Classical spins with Kitaev and pseudo-dipolar terms on the triangular lattice, with J₁, K₁, J₂ and P₂

The infinite triangular lattice consists of the integer points (x, y), with metric R² = x² + xy + y². Each site has a classical unit vector S in three dimensions, and each pair of class 1 has the energy J₁ S·S′ + K₁ S_γS′_γ and each pair of class 2 has the energy J₂ S·S′ + P₂(n·S)(n·S′). For the separation (x, y) from S to S′, n is the shortest integer vector along (x + y, −x, −y), and γ is the axis on which n vanishes.

class | R² | example | pairs per site
1 | 1 | (0,0) to (1,0) | 3
2 | 3 | (0,0) to (1,1) | 3

Bound the ground-state energy per site, E₀, for (J₁, K₁, J₂, P₂) = (−3, 4, −1, 2), (1, 1, −2, 1), (−2, 6, 3, −1) and (1, −4, −3, 1).

Decimal bounds are rounded outwards (lower ones down, upper ones up). Gaps come from the printed bounds.

The Luttinger–Tisza method relaxes |S| = 1 on every site to ⟨|S|²⟩ = 1 on average. The energy is then a quadratic form in Fourier modes, so E₀ ≥ min λ(k), where λ is the lowest eigenvalue of Λ = ½ Σ M e^(ik·r), summed over the separations r, with M the matrix of a bond S·MS′. Here k·r = ux + vy. The nonzero upper entries are
Λ(x,x) = J₁(cos u + cos(u−v) + cos v) + K₁ cos(u−v) + J₂(cos(2u−v) + cos(u+v) + cos(u−2v)) + P₂(cos(2u−v) + 4cos(u+v) + cos(u−2v))
Λ(x,y) = −P₂(2cos(2u−v) + 2cos(u+v) − cos(u−2v))
Λ(x,z) = P₂(cos(2u−v) − 2cos(u+v) − 2cos(u−2v))
Λ(y,y) = J₁(cos u + cos(u−v) + cos v) + K₁ cos v + J₂(cos(2u−v) + cos(u+v) + cos(u−2v)) + P₂(4cos(2u−v) + cos(u+v) + cos(u−2v))
Λ(y,z) = −P₂(2cos(2u−v) − cos(u+v) + 2cos(u−2v))
Λ(z,z) = J₁(cos u + cos(u−v) + cos v) + K₁ cos u + J₂(cos(2u−v) + cos(u+v) + cos(u−2v)) + P₂(cos(2u−v) + cos(u+v) + 4cos(u−2v))

Symmetric points of the zone, with some exact eigenvalues, are:
k₁ = (0°, 0°): 3J₁ + K₁ + 3J₂, 3J₁ + K₁ + 3J₂ + 9P₂ (×2)
k₂ = (180°, 0°): −J₁ − K₁ − J₂ − 9P₂, and two more
k₃ = (−120°, 120°): (6J₂ − 3J₁ − K₁)/2, (6J₂ + 18P₂ − 3J₁ − K₁)/2 (×2)

For (−3, 4, −1, 2), the largest singular value of M is 3 in class 1 and 11 in class 2, so term by term E₀ ≥ −3·3 − 3·11 = −42.
In floating point, λ = −8, −18, −1/2 at the symmetric points. The least found is −18, at k₂. A grid of N steps along each reciprocal period misses at most B(2π/N)²/8, where B sums bounds on Λ's second derivatives in those phases. With B = 160, the grids N = 8, 64, 8192 (refined only where needed, in interval arithmetic) each have the least λ = −18, and so prove E₀ ≥ −30.4, −18.20, −18.0001.
Collinear spins with periods (1,0), (−1,2), pointing along [1,−1,0] at (0,0); [−1,1,0] at (0,1), have energies per site, coupling by coupling, of (3, −4, 1, −18) and E = −18. So −18.0001 ≤ E₀ ≤ −18. Relative to the size of the upper bound, the gaps were 133% (terms) and 0.00056% (Luttinger–Tisza, all from the grid and rounding).

For (1, 1, −2, 1), the largest singular value of M is 2 in class 1 and 4 in class 2, so term by term E₀ ≥ −3·2 − 3·4 = −18.
Here λ = −2, −9, −8 at the symmetric points. The least found is −9, at k₂. With B = 68, the grids N = 8, 64, 8192 each have the least λ = −9, and so prove E₀ ≥ −14.3, −9.082, −9.0001.
Collinear spins with periods (1,0), (−1,2), pointing along [1,−1,0] at (0,0); [−1,1,0] at (0,1), have energies (−1, −1, 2, −9) and E = −9. So −9.0001 ≤ E₀ ≤ −9. The gaps were 100% (terms) and 0.0011% (Luttinger–Tisza, all from the grid and rounding).

For (−2, 6, 3, −1), the largest singular value of M is 4 in class 1 and 3 in class 2, so term by term E₀ ≥ −3·4 − 3·3 = −21.
Here λ = 0, −8.1789, 0 at the symmetric points. The least found is −9.4044, at k = (64.5°, −64.5°). With B = 72, the grids N = 8, 64, 8192 have the least λ = −8.4660, −9.3887, −9.4044, and so prove E₀ ≥ −14.1, −9.476, −9.4045. The eigenvector there is linearly polarized.
Noncoplanar spins, optimized in the 32-site cell with periods (−2,4), (7,2) (directions not listed), have energies (−0.73012, −3.21014, −3, −2.32315) and E ≤ −9.2634. So −9.4045 ≤ E₀ ≤ −9.2634. The gaps were 127% (terms) and 1.5% (Luttinger–Tisza).

For (1, −4, −3, 1), the largest singular value of M is 3 in class 1 and 3 in class 2, so term by term E₀ ≥ −3·3 − 3·3 = −18.
Here λ = −10, −3, −17/2 at the symmetric points. The least found is −10, at k₁. With B = 68, the grids N = 8, 64, 8192 each have the least λ = −10, and so prove E₀ ≥ −15.3, −10.082, −10.0001.
Parallel spins along (−1,−1,−1) have energies (3, −4, −9, 0) and E = −10. So −10.0001 ≤ E₀ ≤ −10. The gaps were 80% (terms) and 0.0010% (Luttinger–Tisza, all from the grid and rounding).